Do the charges −1, −1.1 and 1.1 bind at masses 1, 0.9 and 1/2?

In the 3D continuum (ħ = 1), three particles with masses 1, 0.9 and 1/2 and charges −1, −1.1 and 1.1 have
H = p₁²/2 + 5p₂²/9 + p₃² + 1.1/r₁₂ − 1.1/r₁₃ − 1.21/r₂₃.
E is the bottom of the spectrum at zero total momentum.

Final and intermediate bounds are rounded outwards (lower ones down, upper ones up), with their coefficients rounded in the safe direction. Percentages come from the printed numbers.

1. The threshold. The atom 13 has reduced mass 1/3 and energy −121/600 and the atom 23 has reduced mass 9/28 and energy −131769/560000, so binding means E < −131769/560000 ≈ −0.23530.

2. One exponential. Any state's mean energy bounds E from above. Put r₁₂ = x + y, r₁₃ = x + z, r₂₃ = y + z, with volume r₁₂r₁₃r₂₃ dx dy dz. For the weight exp(−αx − βy − γz), let Π = αβγ. In units of 1/Π³, the overlap (the integral of 1) is 2(α + β + γ)(αβ + αγ + βγ) − 4Π, and the integral of 1/r₁₂ is 2α²β² + (α + β + γ)Π. By parts, ψ = e^(−F) has ⟨p²⟩ = ⟨∇²F⟩/2. Between two exponentials with exponents a, b and a′, b′ at a particle, its p² gives (a + b)(a′ + b′) − (ab′ + a′b)(1 − cos θ), with θ the angle there, and the integral of 1 − cos θ₁ is 4α²(β + γ). Take ψ = exp(−r₁₃/2 − 13r₂₃/2).
ψ² has (α, β, γ) = (1, 13, 14), Π = 182 and overlap 2·28·209 − 4·182 = 10976. 1/r₁₂ gives 2·13² + 5096 = 5434, 1/r₁₃ gives 2·14² + 5096 = 5488 and 1/r₂₃ gives 2·182² + 5096 = 71344.
Then p₁² gives (1/2)·5488 = 2744, p₂² gives (13/2)·71344 = 463736 and p₃² gives (1/2)·5488 + (13/2)·71344 = 466480. The kinetic energy is (1/2)·2744 + (5/9)·463736 + 466480 = 6529348/9 and the net attraction is −1.1·5434 + 1.1·5488 + 1.21·71344 = 86385.64.
Multiplying the exponents by λ gives ⟨H⟩ ≤ 66.0973λ² − 7.87041λ. At λ ≈ 0.05954, E ≤ −7.87041²/(4·66.0973) ≤ −0.23428. That is 0.43% above −131769/560000.

3. Two exponentials. Take ψ = φ + 2χ/3, with φ = exp(r₁₂ − 11r₁₃ − 6r₂₃) and χ = exp(−r₁₂ − r₁₃ − 11r₂₃).
φ² has (α, β, γ) = (20, 10, 34), Π = 6800 and overlap 2·64·1220 − 4·6800 = 128960. 1/r₁₂ gives 2·200² + 435200 = 515200, 1/r₁₃ gives 2·680² + 435200 = 1360000 and 1/r₂₃ gives 2·340² + 435200 = 666400.
Then p₁² gives −515200 + 11·1360000 = 14444800, p₂² gives −515200 + 6·666400 = 3483200 and p₃² gives 11·1360000 + 6·666400 = 18958400. The kinetic energy is (1/2)·14444800 + (5/9)·3483200 + 18958400 = 253043200/9 and the net attraction is −1.1·515200 + 1.1·1360000 + 1.21·666400 = 1735624.
φχ has (α, β, γ) = (12, 17, 29), Π = 5916 and overlap 2·58·1045 − 4·5916 = 97556. 1/r₁₂ gives 2·204² + 343128 = 426360, 1/r₁₃ gives 2·348² + 343128 = 585336 and 1/r₂₃ gives 2·493² + 343128 = 829226. The three 1 − cos θ give 26496, 47396 and 97556.
Then p₁² gives 20·97556 − 10·26496 = 1686160, p₂² gives 60·97556 + 5·47396 = 6090340 and p₃² gives 204·97556 − 127·97556 = 7511812. The kinetic energy is (1/2)·1686160 + (5/9)·6090340 + 7511812 = 105645728/9 and the net attraction is −1.1·426360 + 1.1·585336 + 1.21·829226 = 1178237.06.
χ² has (α, β, γ) = (4, 24, 24), Π = 2304 and overlap 2·52·768 − 4·2304 = 70656. 1/r₁₂ gives 2·96² + 119808 = 138240, 1/r₁₃ gives 2·96² + 119808 = 138240 and 1/r₂₃ gives 2·576² + 119808 = 783360.
Then p₁² gives 138240 + 138240 = 276480, p₂² gives 138240 + 11·783360 = 8755200 and p₃² gives 138240 + 11·783360 = 8755200. The kinetic energy is (1/2)·276480 + (5/9)·8755200 + 8755200 = 13757440 and the net attraction is −1.1·138240 + 1.1·138240 + 1.21·783360 = 947865.6.
Relative to φ², the other two have the weights (4/3)·(100/87)³ ≈ 2.024795 and (4/9)·(425/144)³ ≈ 11.42607. The sums are about 1133810 for the norm, 209077000 for the kinetic energy and 14951700 for the attraction.
Multiplying the exponents by λ gives ⟨H⟩ ≤ 184.403λ² − 13.1871λ. At λ ≈ 0.03576, E ≤ −13.1871²/(4·184.403) ≤ −0.23576.

Result: E ≤ −0.23576. The system is bound by at least 0.23576 − 131769/560000 ≥ 0.00045, or about 0.19% of the atom's binding energy, which step 2's state missed. A large basis gives −0.24040 (uncertified), so the proof finds about 8.8% of the binding.
Step 3's state has ⟨1/r₁₂⟩ ≤ 0.0933, ⟨1/r₁₃⟩ ≈ 0.130 and ⟨1/r₂₃⟩ ≈ 0.356. So it stays below −131769/560000 while the coefficient of 1/r₁₂ is under 1.1 + 0.00045/0.0933 ≥ 1.1048.

Second case. Three particles with masses 1, 0.9 and 1/2 and charges −1, −1 and 1.2 have
H = p₁²/2 + 5p₂²/9 + p₃² + 1/r₁₂ − 1.2/r₁₃ − 1.2/r₂₃.

1. The threshold. The atom 13 has reduced mass 1/3 and energy −0.24 and the atom 23 has reduced mass 9/28 and energy −81/350, so binding means E < −0.24. Far away, particle 2 feels −1/(5r), which guarantees some binding but not how much.

2. One exponential. Take ψ = exp(−2r₁₃ − 3r₂₃/2).
ψ² has (α, β, γ) = (4, 3, 7), Π = 84 and overlap 2·14·61 − 4·84 = 1372. 1/r₁₂ gives 2·12² + 1176 = 1464, 1/r₁₃ gives 2·28² + 1176 = 2744 and 1/r₂₃ gives 2·21² + 1176 = 2058.
Then p₁² gives 2·2744 = 5488, p₂² gives (3/2)·2058 = 3087 and p₃² gives 2·2744 + (3/2)·2058 = 8575. The kinetic energy is (1/2)·5488 + (5/9)·3087 + 8575 = 13034 and the net attraction is −1464 + 1.2·2744 + 1.2·2058 = 4298.4.
Multiplying the exponents by λ gives ⟨H⟩ ≤ 9.5λ² − 3.13294λ. At λ ≈ 0.1649, E ≤ −3.13294²/(4·9.5) ≤ −0.25829. That is 7.6% below −0.24.

3. Two exponentials. Take ψ = φ + 0.8χ, with φ = exp(−4r₁₃ − 9r₂₃) and χ = exp(−r₁₂ − 9r₁₃ − 2r₂₃).
φ² has (α, β, γ) = (8, 18, 26), Π = 3744 and overlap 2·52·820 − 4·3744 = 70304. 1/r₁₂ gives 2·144² + 194688 = 236160, 1/r₁₃ gives 2·208² + 194688 = 281216 and 1/r₂₃ gives 2·468² + 194688 = 632736.
Then p₁² gives 4·281216 = 1124864, p₂² gives 9·632736 = 5694624 and p₃² gives 4·281216 + 9·632736 = 6819488. The kinetic energy is (1/2)·1124864 + (5/9)·5694624 + 6819488 = 10545600 and the net attraction is −236160 + 1.2·281216 + 1.2·632736 = 860582.4.
φχ has (α, β, γ) = (14, 12, 24), Π = 4032 and overlap 2·50·792 − 4·4032 = 63072. 1/r₁₂ gives 2·168² + 201600 = 258048, 1/r₁₃ gives 2·336² + 201600 = 427392 and 1/r₂₃ gives 2·288² + 201600 = 367488. The three 1 − cos θ give 28224, 21888 and 59904.
Then p₁² gives 40·63072 − 4·28224 = 2409984, p₂² gives 27·63072 − 9·21888 = 1505952 and p₃² gives 143·63072 − 89·59904 = 3687840. The kinetic energy is (1/2)·2409984 + (5/9)·1505952 + 3687840 = 5729472 and the net attraction is −258048 + 1.2·427392 + 1.2·367488 = 695808.
χ² has (α, β, γ) = (20, 6, 22), Π = 2640 and overlap 2·48·692 − 4·2640 = 55872. 1/r₁₂ gives 2·120² + 126720 = 155520, 1/r₁₃ gives 2·440² + 126720 = 513920 and 1/r₂₃ gives 2·132² + 126720 = 161568.
Then p₁² gives 155520 + 9·513920 = 4780800, p₂² gives 155520 + 2·161568 = 478656 and p₃² gives 9·513920 + 2·161568 = 4948416. The kinetic energy is (1/2)·4780800 + (5/9)·478656 + 4948416 = 7604736 and the net attraction is −155520 + 1.2·513920 + 1.2·161568 = 655065.6.
Relative to φ², the other two have the weights 1.6·(13/14)³ ≈ 1.281050 and 0.64·(78/55)³ ≈ 1.825474. The sums are about 253095 for the norm, 31767600 for the kinetic energy and 2947750 for the attraction.
Multiplying the exponents by λ gives ⟨H⟩ ≤ 125.517λ² − 11.6468λ. At λ ≈ 0.04640, E ≤ −11.6468²/(4·125.517) ≤ −0.27017.

Result: E ≤ −0.27017. The system is bound by at least 0.27017 − 0.24 = 0.03017, or about 12.6% of the atom's binding energy. A large basis gives −0.27847 (uncertified), so the proof finds about 78% of the binding.
Step 3's state has ⟨1/r₁₂⟩ ≤ 0.156, ⟨1/r₁₃⟩ ≈ 0.324 and ⟨1/r₂₃⟩ ≈ 0.256. So it stays below −0.24 while the coefficient of 1/r₁₂ is under 1 + 0.03017/0.156 ≥ 1.19.